Forces and potentials from energy bounds for ¹A₁, ³T₂ and ¹T₂ in HeH₄⁴⁺ (centred tetrahedron, R = 1 bohr)

Two electrons move in the continuum around fixed nuclei: H(1), H(2), H(3) and H(4) form a regular tetrahedron, at a distance R from He at its centre, where R = 1. In atomic units Ĥ = h₁ + h₂ + 1/r₁₂, with h = −∇²/2 − 2/r_He − 1/r_H(1) − 1/r_H(2) − 1/r_H(3) − 1/r_H(4). Energies omit the nuclear repulsion, 4·2/1 + 6·1/1.633 ≈ 11.674. The point group is Td, with He at (0, 0, 0) and H(1) at (0.58, 0.58, 0.58) and the others placed by symmetry. In each of the sectors ¹A₁ (totally symmetric), ³T₂ (transforming like z) and ¹T₂, the levels are E₀ ≤ E₁ ≤ …, with each multiplet counted once. What does an enclosure of E₀ prove about the exact state?

Bounds are rounded outwards (lower ones and ρ down, upper ones up), and the factor 2λ + 2c − s is rounded up. Relative widths come from the printed numbers.

Certified lower bounds on the levels of h include −5.884 (1a₁), −3.387 (1t₂), −2.687 (2a₁), −1.965 (2t₂), −1.624 (3t₂) and −1.433 (3a₁). Their sums bound the levels of Ĥ, as the repulsion is positive. Bazley's projection, 1/r₁₂ ≥ (Q r₁₂ Q)⁻¹ with Q spanned by the pairs of 41 orbitals, restores part of it:

sector | some low configurations without repulsion | Bazley's E₀ ≥ | Bazley's E₁ ≥
¹A₁ | (1a₁)² −11.768, 1a₁ 2a₁ −8.571, 1a₁ 3a₁ −7.317 | −10.533 | −7.798
³T₂ | 1a₁ 1t₂ −9.271, 1a₁ 2t₂ −7.849, 1a₁ 3t₂ −7.508 | −8.538 | −7.302
¹T₂ | 1a₁ 1t₂ −9.271, 1a₁ 2t₂ −7.849, 1a₁ 3t₂ −7.508 | −8.367 | −7.296

A normalized ψ of K correlated Gaussians has λ = ⟨Ĥ⟩ and r = (Ĥ − λ)ψ. Even with half its kinetic energy, h is certified to stay above −8.3. So with T the electrons' kinetic energy and any s > 0, Ĥ + c ≥ (T + s)/2 for c = 16.6 + s/2. Given ρ ≤ E₁ and μ ≥ ⟨r|(Ĥ + c)⁻¹|r⟩, the weighted Temple inequality bounds λ − E₀ by ε = μ(ρ + c)/(ρ − λ). Where Bazley's bound on E₀ is closer, ε is the distance to that. The part χ of ψ orthogonal to the exact state lies above ρ and has ⟨χ|Ĥ − E₀|χ⟩ ≤ ε, so ‖χ‖² ≤ b = ε/(ρ − λ) and ⟨χ|T|χ⟩ ≤ τ = 2ε + (2λ + 2c − s)b. By hydrogen's inequality ⟨χ|1/r|χ⟩ ≤ ‖χ‖‖∇χ‖, its 1/r₁₂ is at most √(bτ), and its Σ1/r over both electrons twice that. For an operator A ≥ 0, √⟨A⟩ obeys the triangle inequality, so the exact mean lies between the two values (√⟨ψ|A|ψ⟩ ± √⟨χ|A|χ⟩)², once the larger is divided by 1 − b. Each step is rounded outwards, with μ covering the rounding of λ, and each ± has one more unit in its last digit for the rounding of the root before it. Each Σ1/r is averaged over equivalent centres.

¹A₁ has ρ = −7.798, s = 5 and c = 19.1. Some smaller bases give:

K | λ | μ | ε | b | τ | √(T in ψ) ± √τ | exact T
8 | −10.4671 | 0.0154 | 0.0653 | 0.0245 | 0.432 | 2.021 ± 0.659 | [1.8, 7.4]
16 | −10.4725 | 0.00251 | 0.0107 | 0.00401 | 0.0706 | 2.022 ± 0.267 | [3.0, 5.3]
32 | −10.473429 | 0.000234 | 0.000989 | 0.000370 | 0.00652 | 2.0226 ± 0.0809 | [3.77, 4.43]

At K = 64 (76 s), λ = −10.4735139 and μ = 1.71×10⁻⁵. Rounding up, ε = 0.0000723, b = 0.0000723/2.6755139 = 2.71×10⁻⁵, τ = 2·0.0000723 + 12.26·2.71×10⁻⁵ = 0.000477 and √(bτ) = 0.000114.

A | mean in ψ | its root ± √(bound in χ) | exact mean | relative width
T | 4.09118 | 2.0227 ± 0.0220 | [4.00, 4.19] | 4.6%
1/r₁₂ | 1.19021 | 1.0910 ± 0.0108 | [1.166, 1.214] | 4.0%
Σ1/r_He | 3.96215 | 1.9905 ± 0.0152 | [3.90, 4.03] | 3.3%
Σ1/r_H(1) | 1.95765 | 1.3992 ± 0.0152 | [1.915, 2.001] | 4.4%

³T₂ has ρ = −7.302, s = 5 and c = 19.1. Some smaller bases give:

K | λ | μ | ε | b | τ | √(T in ψ) ± √τ | exact T
16 | −8.5248 | 0.00473 | 0.0132 | 0.0108 | 0.201 | 2.025 ± 0.450 | [2.4, 6.2]
32 | −8.52664 | 0.000624 | 0.00602 | 0.00492 | 0.0915 | 2.025 ± 0.304 | [2.9, 5.5]
64 | −8.526864 | 8.66×10⁻⁵ | 0.000835 | 0.000682 | 0.0127 | 2.025 ± 0.114 | [3.65, 4.58]

At K = 128 (91 s), λ = −8.526895 and μ = 1.06×10⁻⁵. Rounding up, ε = 0.000103, b = 0.000103/1.224895 = 8.41×10⁻⁵, τ = 2·0.000103 + 16.15·8.41×10⁻⁵ = 0.00157 and √(bτ) = 0.000364.

A | mean in ψ | its root ± √(bound in χ) | exact mean | relative width
T | 4.10050 | 2.0250 ± 0.0398 | [3.94, 4.27] | 8.0%
1/r₁₂ | 0.71497 | 0.8456 ± 0.0192 | [0.682, 0.748] | 9.2%
Σ1/r_He | 3.01160 | 1.7354 ± 0.0271 | [2.91, 3.11] | 6.6%
Σ1/r_H(1) | 1.82979 | 1.3527 ± 0.0271 | [1.75, 1.91] | 8.7%

¹T₂ has ρ = −7.296, s = 5 and c = 19.1. Some smaller bases give:

K | λ | μ | ε | b | τ | √(T in ψ) ± √τ | exact T
16 | −8.3270 | 0.00719 | 0.0400 | 0.0388 | 0.723 | 2.015 ± 0.852 | [1.3, 8.6]
32 | −8.3300 | 0.000961 | 0.0110 | 0.0107 | 0.199 | 2.016 ± 0.448 | [2.4, 6.2]
64 | −8.33035 | 0.000161 | 0.00184 | 0.00178 | 0.0332 | 2.016 ± 0.184 | [3.3, 4.9]

At K = 128 (89 s), λ = −8.330412 and μ = 2.36×10⁻⁵. Rounding up, ε = 0.000270, b = 0.000270/1.034412 = 0.000262, τ = 2·0.000270 + 16.54·0.000262 = 0.00488 and √(bτ) = 0.00114.

A | mean in ψ | its root ± √(bound in χ) | exact mean | relative width
T | 4.06388 | 2.0159 ± 0.0700 | [3.78, 4.36] | 14%
1/r₁₂ | 0.85565 | 0.9250 ± 0.0339 | [0.79, 0.92] | 15%
Σ1/r_He | 3.02768 | 1.7400 ± 0.0479 | [2.86, 3.20] | 11%
Σ1/r_H(1) | 1.79864 | 1.3411 ± 0.0479 | [1.67, 1.93] | 14%

The total energy E is E₀ ∈ [λ − ε, λ] plus the centres' own [11.6742, 11.6743]. The virial theorem gives the force on a uniform stretch, −R dE/dR = E + ⟨T⟩:

state | E | E + ⟨T⟩ | dE/dR | the frame tends to
¹A₁ | [1.2006, 1.2008] | [5.2006, 5.3908] | [−5.40, −5.20] | expand
³T₂ | [3.1472, 3.1475] | [7.0872, 7.4175] | [−7.42, −7.08] | expand
¹T₂ | [3.3435, 3.3439] | [7.1235, 7.7039] | [−7.71, −7.12] | expand

The exact means are ordered (with chains of overlapping ones in braces) as follows.
T: {¹T₂, ³T₂, ¹A₁}
1/r₁₂: ³T₂ < ¹T₂ < ¹A₁
Σ1/r_He: {¹T₂, ³T₂} < ¹A₁
Σ1/r_H(1): {¹T₂, ³T₂, ¹A₁}, where ³T₂ lies below ¹A₁